Testing the textbook uncertainty estimate for a Coulomb potential with a 1/r³ core in three dimensions

(a) A particle in three dimensions has H = −∇² + V with V = 1/r³ − 20/r (ħ²/2m = 1). E₀ is its lowest energy. The kinetic energy here is at least (9/4)/⟨r²⟩. Let C be the minimum over s > 0 of F = 9/(4s²) + V(s). Prove or refute the claim E₀ ≥ C.
(b) E₀ is its lowest energy with angular momentum ℓ = 2. The kinetic energy here is at least (49/4)/⟨r²⟩. Let C be the minimum over s > 0 of F = 49/(4s²) + V(s). The rest is as in (a).

Bounds, including those on C, are rounded outwards (lower ones down, upper ones up). Gaps and percentages come from the rounded numbers as printed.

(a) The ground state has no node, so work among radial states. Here ∇²ψ = ψ″ + 2ψ′/r, with weight r².

Jensen's inequality would settle it if V were convex in r², but −20/r is concave in it. Here F = −20/s + 9/(4s²) + 1/s³, and
  s³(F + 185/8) = 185s³/8 − 20s² + 9s/4 + 1 = (s − 1/2)²(185s/8 + 31/64) + (169/64)(s − 15/26)² ≥ 0
while F(1/2) = −40 + 9 + 8 = −23. So C is at most that, and at least −185/8 > −23.13.

For real W(r), integrating ‖ψ′ + Wψ‖² by parts gives H = A†A + U, with A = d/dr + W and U = V + div W − W², where div W = W′ + 2W/r (it is enough to treat ψ that vanish near r = 0). As A†A ≥ 0, E₀ ≥ inf U, and a number lies under U if the difference can be written with no negative term. With W = b + a/r, U = −b² + (−2ab + 2b − 20)/r + (a − a²)/r² + 1/r³, and inf U is largest near a = −1.65 and b = 4.68. For W = 9/2 − 3/(2r),
  div W = 9/r − 3/(2r²) and W² = 81/4 − 27/(2r) + 9/(4r²)
  U = −81/4 + 5/(2r) − 15/(4r²) + 1/r³
  r³(U + 67/3) = 25r³/12 + 5r²/2 − 15r/4 + 1 = (r − 1/2)²(25r/12 + 215/96) + (75/32)(r − 13/30)² ≥ 0
so E₀ ≥ −67/3 > −22.34. That exceeds C, so the claim is true here.

Upper bound. The mean energy of any trial state is at least E₀. Take ψ = φ = r^(9/4) e^(−21r/4), so that ψ′/φ = 9/(4r) − 21/4. Averaging over the normalized φ², ⟨rⁿ⁺¹⟩/⟨rⁿ⟩ = (2n + 15)/21, so ⟨1/r³⟩ = 1029/143, ⟨1/r²⟩ = 441/143 and ⟨1/r⟩ = 21/13. Then
  kinetic = ⟨441/16 − 189/(8r) + 81/(16r²)⟩ = 441/16 − 3969/104 + 35721/2288 = 441/88
  potential = ⟨−20/r + 1/r³⟩ = −420/13 + 1029/143 = −3591/143
and E₀ ≤ 441/88 − 3591/143 = −22995/1144 < −20.10.

So −22.34 ≤ E₀ ≤ −20.10, a gap of 16% of the zero-point energy (14.3). Numerically (uncertified) E₀ ≈ −20.166. On the same scale the lower bound misses it by 15%, and the upper by 0.46%. C ≈ −23.031 lies below the numerical E₀ by 20% of that scale.

(b) Writing ψ = r²Yf(r), with Y a spherical harmonic, makes f a radial function in 7 dimensions, with ∇²f = f″ + 6f′/r and weight r⁶.

Jensen's inequality would settle it if V were convex in r², but −20/r is concave in it. Here F = −20/s + 49/(4s²) + 1/s³, and
  s³(F + 493/64) = 493s³/64 − 20s² + 49s/4 + 1 = (s − 4/3)²(493s/64 + 13/24) + 1/27 ≥ 0
while F(4/3) = −15 + 441/64 + 27/64 = −123/16 < −7.687. So C is at most that, and at least −493/64 > −7.704.

Take f = φ = r e^(−7r/2), so that f′/φ = 1/r − 7/2. Averaging over the normalized φ², ⟨rⁿ⁺¹⟩/⟨rⁿ⟩ = (n + 9)/7, so ⟨1/r³⟩ = 49/48, ⟨1/r²⟩ = 7/8 and ⟨1/r⟩ = 7/8. Then
  kinetic = ⟨49/4 − 7/r + 1/r²⟩ = 49/4 − 49/8 + 7/8 = 7
  potential = ⟨−20/r + 1/r³⟩ = −35/2 + 49/48 = −791/48
and E₀ ≤ 7 − 791/48 = −455/48 < −9.479. That is less than C, so the claim is false.

A valid lower bound. For real W(r), integrating ‖f′ + Wf‖² by parts gives H = A†A + U, with A = d/dr + W and U = V + div W − W², where div W = W′ + 6W/r (it is enough to treat f that vanish near r = 0). With W = b + a/r, U = −b² + (−2ab + 6b − 20)/r + (5a − a²)/r² + 1/r³, and inf U is largest near a = −0.398 and b = 3.11. For W = 31/10 − 2/(5r),
  div W = 93/(5r) − 2/r² and W² = 961/100 − 62/(25r) + 4/(25r²)
  U = −961/100 + 27/(25r) − 54/(25r²) + 1/r³
  r³(U + 971/100) = r³/10 + 27r²/25 − 54r/25 + 1 = (r − 4/5)²(r/10 + 6/25) + (r − 23/25)² ≥ 0
so E₀ ≥ −971/100 = −9.71.

So −9.710 ≤ E₀ ≤ −9.479, a gap of 2.4% of the binding energy. Numerically (uncertified) E₀ ≈ −9.4964. On the same scale the lower bound misses it by 2.2%, and the upper by 0.18%. C ≈ −7.6876 lies above the numerical E₀ by 19% of that scale.